Comparing four minima of two electrons on charges 3/4, 1/2 and 3/4

Two electrons move in the continuum around fixed charges 3/4, 3/4 and 1/2. In atomic units Ĥ has their kinetic energy and all Coulomb energies, including C/R among the centres. E(R) is the lowest level of the symmetry named:
(a) X(1), X(2) and X(3) lie on a line in that order, with spacing R, with charges (3/4, 1/2, 3/4): ¹Σg⁺ (totally symmetric) of D∞h
(b) X(1), X(2) and X(3) lie on a line in that order, with spacing R, with charges (3/4, 3/4, 1/2): ¹Σ⁺ (totally symmetric) of C∞v
(c) X(1) and X(3) are each a distance R from X(2), at an angle of 90°, with charges (3/4, 1/2, 3/4): ¹A₁ of C2v
(d) X(1), X(2) and X(3) form an equilateral triangle of side R, with charges (3/4, 3/4, 1/2): ¹A₁ of C2v
How do their minima over R compare?

Bounds are rounded outwards (lower ones down, upper ones up). Differences between minima and their percentages come from the printed bounds.

At sizes chosen from an uncertified scan of each curve, correlated Gaussians give upper bounds. Lower bounds come from Bazley's projection of the repulsion, or from Temple's inequality weighted by the inverse kinetic energy, with Bazley's bound on the next level of the same symmetry. Near each minimum:

curve | C | enclosures of E at sizes R
(a) | 2·(3/8)/1 + (9/16)/2 = 1.03125 | [−0.735841920, −0.735841166] at 1.449, [−0.735843569, −0.735842851] at 1.45, [−0.735841490, −0.735840728] at 1.464
(b) | (3/8)/1 + (9/16)/1 + (3/8)/2 = 1.125 | [−0.76555084, −0.76554478] at 1.556, [−0.76556287, −0.76555667] at 1.57, [−0.76555217, −0.76554529] at 1.577
(c) | 2·(3/8)/1 + (9/16)/1.414 ≈ 1.148 | [−0.77733150, −0.77732940] at 1.503, [−0.77733423, −0.77733267] at 1.51, [−0.77733176, −0.77732985] at 1.513
(d) | 2·(3/8)/1 + (9/16)/1 = 1.3125 | [−0.79810554, −0.79810333] at 1.69, [−0.79811024, −0.79810781] at 1.7, [−0.79810564, −0.79810304] at 1.704

Scaling lengths by R turns R²Ĥ into a kinetic energy plus R times a fixed potential, so R²E is concave and lies above its chords. The chords through those sizes bound the minimum, and chords through further ones, which are not listed, show that E is higher in the rest of the range given. Where that range is open at one end or both, bounds without the electrons' repulsion cover what remains.

curve | sizes solved | range | R at the minimum | minimum | above (d)
(a) | 15 | all R | 1.449 to 1.464 | [−0.73585953, −0.735842851] | [0.06224828, 0.062272249] (±0.019%)
(b) | 13 | all R | 1.556 to 1.577 | [−0.7655729, −0.76555667] | [0.03253491, 0.03255843] (±0.036%)
(c) | 14 | all R | 1.503 to 1.513 | [−0.7773372, −0.77733267] | [0.02077061, 0.02078243] (±0.028%)
(d) | 13 | all R | 1.69 to 1.704 | [−0.7981151, −0.79810781] | —

The minima are ordered (d) < (c) < (b) < (a). At R = 1.7, (d) is at least 0.02077061 below each of the others anywhere in its range. Nothing is proved about other shapes.